Cutting a C₂₀H₁₄ dianion with four hexagons into fragments: lower bounds in the Hubbard model

The neutral parent is C₂₀H₁₄, with the SMILES C=C1C=CC2=C3C(=C(C4=CC=CC=C4)C=C2)C=CC=C13. Its 20 carbons, numbered in that order, have one π orbital each, and the 23 bonds are 1–2–…–14, 15–16, 17–18–19–20, 2–20, 5–16, 6–20, 7–17, 8–15 and 9–14. The Hamiltonian is H = −Σ tᵢⱼhᵢⱼ + U Σ nᵢ↑nᵢ↓, where hᵢⱼ = Σσ (c†ᵢσ cⱼσ + h.c.) hops along a bond. The hopping tᵢⱼ is 1.1 on 1–2 and 3–4, 0.9 on 2–3, 2–20, 4–5 and 8–9, and 1 on the other bonds, with U = 3.

We bound E₀, the lowest energy of this finite lattice model with 22 π electrons, using interacting pieces of at most six atoms.

Bounds are rounded outwards (lower ones down, upper ones up, after a tiny safety margin that can shift even round values). Gaps and percentages come from the printed numbers.

From above, the best determinant found, which breaks spin symmetry with |n↑ − n↓| up to 0.58, gives −8.808 and a matrix-product state of bond dimension 300 gives E₀ ≤ −11.252, with a hopping energy of −24.1. For a lower bound, put xᵢ = nᵢ − 1 and qᵢ = xᵢ²/2. Since Σxᵢ = 2, the on-site terms equal 3Σqᵢ + 3, and any multiple μ(Σxᵢ − 2) can be subtracted. If H is cut into pieces, E₀ is at least the sum of their lowest eigenvalues, each taken over all electron numbers N and spins S (Anderson's bound).

Start with the bonds. Each term is shared equally among those of the 23 pieces that contain it. Here μ = 2.4, which leaves a constant of 7.8. Like pieces share a row.

piece | how many | N, S | energy ≥
−1.1h₁₂ + 3q₁ + q₂ − 2.4x₁ − 0.8x₂ | 1 | 3, 1/2 | −1.741
−0.9h₂₃ + q₂ + 1.5q₃ − 0.8x₂ − 1.2x₃ | 2 | 2, 0 | −1.302
−0.9h₂,₂₀ + q₂ + q₂₀ − 0.8(x₂ + x₂₀) | 2 | 2, 0 | −1.369
−1.1h₃₄ + 1.5(q₃ + q₄) − 1.2(x₃ + x₄) | 1 | 2, 0 | −1.575
−h₅₆ + q₅ + q₆ − 0.8(x₅ + x₆) | 4 | 2, 0 | −1.562
−h₅,₁₆ + q₅ + 1.5q₁₆ − 0.8x₅ − 1.2x₁₆ | 6 | 2, 0 | −1.492
−h₁₀,₁₁ + 1.5(q₁₀ + q₁₁) − 1.2(x₁₀ + x₁₁) | 7 | 3, 1/2 | −1.451

So E₀ ≥ 7.8 − 1.741 − 2×1.302 − 2×1.369 − 1.575 − 4×1.562 − 6×1.492 − 7×1.451 = −26.215. The pieces' ground states disagree: ⟨q₁₀⟩ is 0.181 in {9, 10} but 0.250 in {10, 11} (the symmetry-averaged trial state has 0.152). Moving a little of a term to the piece where it contributes the higher energy raises the sum.

The next table tunes the shares, then adds a free-electron piece that spans the whole graph (its minimum is −Σ|one-electron levels|), and then lets overlapping pieces trade terms Sᵢ·Sⱼ, xᵢxⱼ and longer hops that cancel in the sum. Each entry has its own tuned μ. A piece that lies inside a larger one is dropped. A linking piece is a bond that those rings miss, with its neighbours if that makes at most six.

pieces | how many | atoms in each | equal | tuned | free piece | trades | gap/hopping energy | seconds
bonds | 23 | 2 | −25.90 | −25.73 | −17.87 | −17.87 | 27% | 4.7
stars (an atom and its neighbours) | 19 | 3–4 | −15.61 | −14.34 | −14.30 | −13.75 | 10% | 7.2
connected triples | 33 | 3 | −17.87 | −16.86 | −15.39 | −14.70 | 14% | 14
hexagons with linking pieces | 6 | 4–6 | −13.81 | −13.01 | −12.91 | −12.67 | 5.9% | 26
connected sets of four | 55 | 4 | −17.50 | −13.80 | −13.78 | −13.22 | 8.2% | 87
bonds with all their neighbours | 22 | 4–6 | −15.50 | −13.48 | −13.47 | −12.72 | 6.1% | 77

For the hexagons with linking pieces, the three steps remove 31%, 4% and 9% of the equal shares' gap.

Here is a whole certificate on the hexagons with linking pieces, with the shares from the column “free piece” rounded. Here μ = 1.05, which leaves a constant of 5.1. A piece's slack is its mean in the trial state less its bound.

piece | copies | N, S | energy ≥ | slack
−1.05h₁₂ − 0.5h₂₃ − 0.6h₂,₂₀ + 3q₁ + 2.6q₂ + 0.2(q₃ + q₂₀) − 1.05x₁ − 0.8x₂ | 1 | 5, 1/2 | −1.700 | 0.129
−0.35h₂₃ − 0.2h₂,₂₀ − 1.05h₃₄ − 0.7h₄₅ − 0.3h₅₆ − 0.15h₆,₂₀ + 0.4q₂ + 2.8q₃ + 3q₄ + 1.35q₅ + 0.65q₆ + 0.5q₂₀ − 0.2(x₂ + x₂₀) − 1.05(x₃ + x₄) − 0.4x₅ − 0.25x₆ | 1 | 7, 1/2 | −2.133 | 0.297
−0.4h₅₆ − 0.8h₅,₁₆ − 0.25h₆₇ − 0.3h₇₈ − 0.45h₈,₁₅ − 0.95h₁₅,₁₆ + 1.65q₅ + 0.85q₆ + 0.7(q₇ + q₈) + 2.65q₁₅ + 3q₁₆ − 0.55x₅ − 0.3x₆ − 0.25x₇ − 0.4x₈ − 0.85x₁₅ − x₁₆ | 1 | 6, 0 | −2.392 | 0.308
−0.5h₆₇ − 0.6h₆,₂₀ − 0.8h₇,₁₇ − (h₁₇,₁₈ + h₁₈,₁₉) − 0.9h₁₉,₂₀ + 1.5q₆ + 1.9q₇ + 3(q₁₇ + q₁₈ + q₁₉) + 2.3q₂₀ − 0.45x₆ − 0.7x₇ − 1.05(x₁₇ + x₁₈ + x₁₉) − 0.8x₂₀ | 1 | 6, 0 | −3.540 | 0.313
−0.5(h₇₈ + h₈,₁₅) − 0.8h₈₉ − 0.2(h₉,₁₀ + h₉,₁₄) + 0.4q₇ + 2.3q₈ + 1.5q₉ + 0.2(q₁₀ + q₁₄) + 0.35q₁₅ − 0.05(x₇ + x₁₀ + x₁₄) − 0.6x₈ − 0.35x₉ − 0.15x₁₅ | 1 | 7, 1/2 | −1.640 | 0.332
−0.75(h₉,₁₀ + h₉,₁₄) − (h₁₀,₁₁ + h₁₁,₁₂ + h₁₂,₁₃ + h₁₃,₁₄) + 1.5q₉ + 2.8(q₁₀ + q₁₄) + 3(q₁₁ + q₁₂ + q₁₃) − 0.7x₉ − (x₁₀ + x₁₄) − 1.05(x₁₁ + x₁₂ + x₁₃) | 1 | 6, 0 | −4.142 | 0.062
−0.05(h₁₂ + h₂₃ + h₃₄ + h₈,₁₅ + h₉,₁₀ + h₉,₁₄ + h₁₅,₁₆) − 0.1(h₂,₂₀ + h₈₉ + h₁₉,₂₀) − 0.2(h₄₅ + h₅,₁₆ + h₇₈ + h₇,₁₇) − 0.3h₅₆ − 0.25(h₆₇ + h₆,₂₀) − 0.05(x₂ + x₆ + x₇ + x₈ + x₁₅ + x₁₆ + x₂₀) − 0.1x₅ | 1 | free | −2.551 | 0.305

So E₀ ≥ 5.1 − 1.700 − 2.133 − 2.392 − 3.540 − 1.640 − 4.142 − 2.551 = −12.998. The slacks add up to 1.746, which is this certificate's gap, and 19% of that lies in the piece on {7, 8, 9, 10, 14, 15}. The best entry in the table of all the cuts gives −12.67 ≤ E₀ ≤ −11.252.